The three lowest S levels of three bosons on a centre of charge 18, by Lehmann's method

Three identical spinless bosons of unit mass and charge −1 move around a fixed charge Z = 18. In the continuum and in atomic units, H = Σᵢ(pᵢ²/2 − 18/rᵢ) + Σᵢ<ⱼ 1/rᵢⱼ. The sector S has L = 0 and even parity, with multiplets at E₁ ≤ E₂ ≤ …. Enclose E₁, E₂ and E₃.

Bounds and ranges are rounded outwards (lower ends down, upper ends up), with c and η rounded up. Gaps and the last table's ranges come from the printed numbers.

For a large nuclear charge Z, first-order perturbation theory gives:
order as Z → ∞ | configuration | energy | at Z = 18
1 | 1s³ | −(3/2)Z² + 1.8750Z | −452.25
2 | 1s²2s | −(9/8)Z² + 1.0886Z | −344.91
3 | 1s²3s | −(19/18)Z² + 0.8355Z | −326.96
4 | 1s²4s | −(33/32)Z² + 0.7449Z | −320.72

Lehmann's method needs a proved count of the S levels below some ρ. Bazley's inequality 1/r₁₂ ≥ P(P r₁₂ P)⁻¹P gives solvable Hamiltonians below H, where P projects on pairs from a set of hydrogenic and compact Slater-type orbitals. All omitted orbitals of each l are lowered to the first of them (marked ≥) and feel no repulsion, so the lowest state that uses one is infinitely degenerate, and caps every bound.
orbitals | states | cap (core + omitted orbitals) | E₁ ≥ | E₂ ≥ | E₃ ≥ | E₄ ≥
no repulsion | – | – | −486 | −364.5 | −342 | −334.125
1s–4s | 20 | S + ≥5s at −321.912 | −460.326 | −349.550 | −330.479 | −323.921
1s–5s + 5 compact | 116 | S + ≥6s at −317.783 | −454.167 | −346.365 | −327.989 | −321.601
1s–5s + 25 compact | 1485 | S + ≥6s at −317.552 | −453.471 | −345.704 | −327.502 | −321.193
1s–8s + 25 compact | 1957 | S + ≥9s at −315.052 | −453.471 | −345.703 | −327.494 | −321.164

From above, 500 Gaussians exp(−Σ aᵢⱼ rᵢ·rⱼ), projected on S, give E₁ ≤ −453.0544273, E₂ ≤ −345.500291 and E₃ ≤ −327.31252. E₁ and E₂ are at least 100 apart; E₂ and E₃ are at least 18 apart; E₃ and E₄ are at least 6.1 apart. So exactly three levels lie below ρ = −321.164.

If (H − x)(H − ρ)/(H + c) is negative on a j-dimensional trial space, with H + c > 0, at least j levels lie between x and ρ. For normalized Ritz vectors ψᵢ with values Uᵢ, the inverse is needed only on Rᵢ = (H − Uᵢ)ψᵢ, and only from above (Goerisch). Split H into kinetic and potential energy, T + V. In this sector H ≥ −453.471, so a dilation gives 0.65T + V ≥ −453.471/0.65. Hence H + c ≥ 0.35(T + 40) for c = 712 ≥ 0.35 × 40 + 453.471/0.65. Heat kernels then give a matrix η ≥ ⟨Rᵢ,(T + 40)⁻¹Rⱼ⟩. As (ρ + c)/0.35 ≤ 1120, level i loses about 1120ηᵢᵢ/(ρ − Uᵢ) while that is well below the spacings. Otherwise a higher vector's loss can drag down the levels beneath it. The proved bounds solve the whole 3×3 problem, in ball arithmetic.
20 Gaussians (1.9 s):
  U₁ = −452.846, ‖R₁‖² = 15100, η₁₁ = 0.184, proved E₁ ≥ −454.40
  U₂ = −345.096, ‖R₂‖² = 19400, η₂₂ = 0.464, proved E₂ ≥ −388.2
  U₃ = −326.980, ‖R₃‖² = 19100, η₃₃ = 0.377, proved E₃ ≥ −365.2
60 Gaussians (5.7 s):
  U₁ = −453.0443, ‖R₁‖² = 6150, loss ≈ 1120 × 0.0107/132 = 0.091, proved E₁ ≥ −453.1346
  U₂ = −345.489, ‖R₂‖² = 4880, loss ≈ 1120 × 0.0116/24.3 = 0.53, proved E₂ ≥ −346.021
  U₃ = −327.302, ‖R₃‖² = 4620, loss ≈ 1120 × 0.00929/6.14 = 1.7, proved E₃ ≥ −328.99
200 Gaussians (24 s):
  U₁ = −453.054347, ‖R₁‖² = 873, loss ≈ 1120 × 9.68×10⁻⁵/132 = 8.2×10⁻⁴, proved E₁ ≥ −453.055167
  U₂ = −345.50019, ‖R₂‖² = 772, loss ≈ 1120 × 1.35×10⁻⁴/24.3 = 0.0062, proved E₂ ≥ −345.50635
  U₃ = −327.3124, ‖R₃‖² = 733, loss ≈ 1120 × 1.41×10⁻⁴/6.15 = 0.026, proved E₃ ≥ −327.3379
500 Gaussians (130 s):
  U₁ = −453.0544273, ‖R₁‖² = 268, loss ≈ 1120 × 6.63×10⁻⁶/132 = 5.6×10⁻⁵, proved E₁ ≥ −453.0544836
  U₂ = −345.500291, ‖R₂‖² = 223, loss ≈ 1120 × 1.37×10⁻⁵/24.3 = 6.3×10⁻⁴, proved E₂ ≥ −345.500916
  U₃ = −327.31252, ‖R₃‖² = 228, loss ≈ 1120 × 1.97×10⁻⁵/6.15 = 0.0036, proved E₃ ≥ −327.31609

Lower bounds with 500 Gaussians, and gaps relative to binding energies of about 140, 32.6 and 14.4:
method | E₁ | E₂ | E₃
comparison Hamiltonian | −453.471 (0.30%) | −345.703 (0.62%) | −327.494 (1.3%)
Lehmann without the weight 1/(H + c) | −455.13 (1.5%) | −364.4 (58%) | −354.7 (190%)
one vector, ρ = the next comparison level | −453.0544920 (0.000046%) | −345.501122 (0.0025%) | −327.31609 (0.025%)
one vector, ρ = the bound just proved for the level above | −453.0544920 (0.000046%) | −345.501115 (0.0025%) | −327.31609 (0.025%)
all three vectors together | −453.0544836 (0.000040%) | −345.500916 (0.0019%) | −327.31609 (0.025%)
For E₁, moving ρ from −345.703 to −321.164 by including the higher vectors narrows the gap by a factor of 1.1.

The S continuum starts at the lowest S level of two bosons, which a separate calculation puts in [−312.907223, −312.907181]. The best enclosures follow, with each binding energy also written as 128/ν². The last two columns are the trial states', and uncertified.
i | Eᵢ | Eᵢ − E₁ | binding | ν | ⟨Σrᵢ⟩ | repulsion
1 | [−453.0544836, −453.0544273] | 0 | [140.147204, 140.147303] | [0.95568025, 0.95568060] | 0.261 | 32.14
2 | [−345.500916, −345.500291] | [107.55351, 107.55420] | [32.59306, 32.59374] | [1.981699, 1.981721] | 0.538 | 18.41
3 | [−327.31609, −327.31252] | [125.7383, 125.7420] | [14.4052, 14.4090] | [2.98049, 2.98089] | 1.00 | 14.34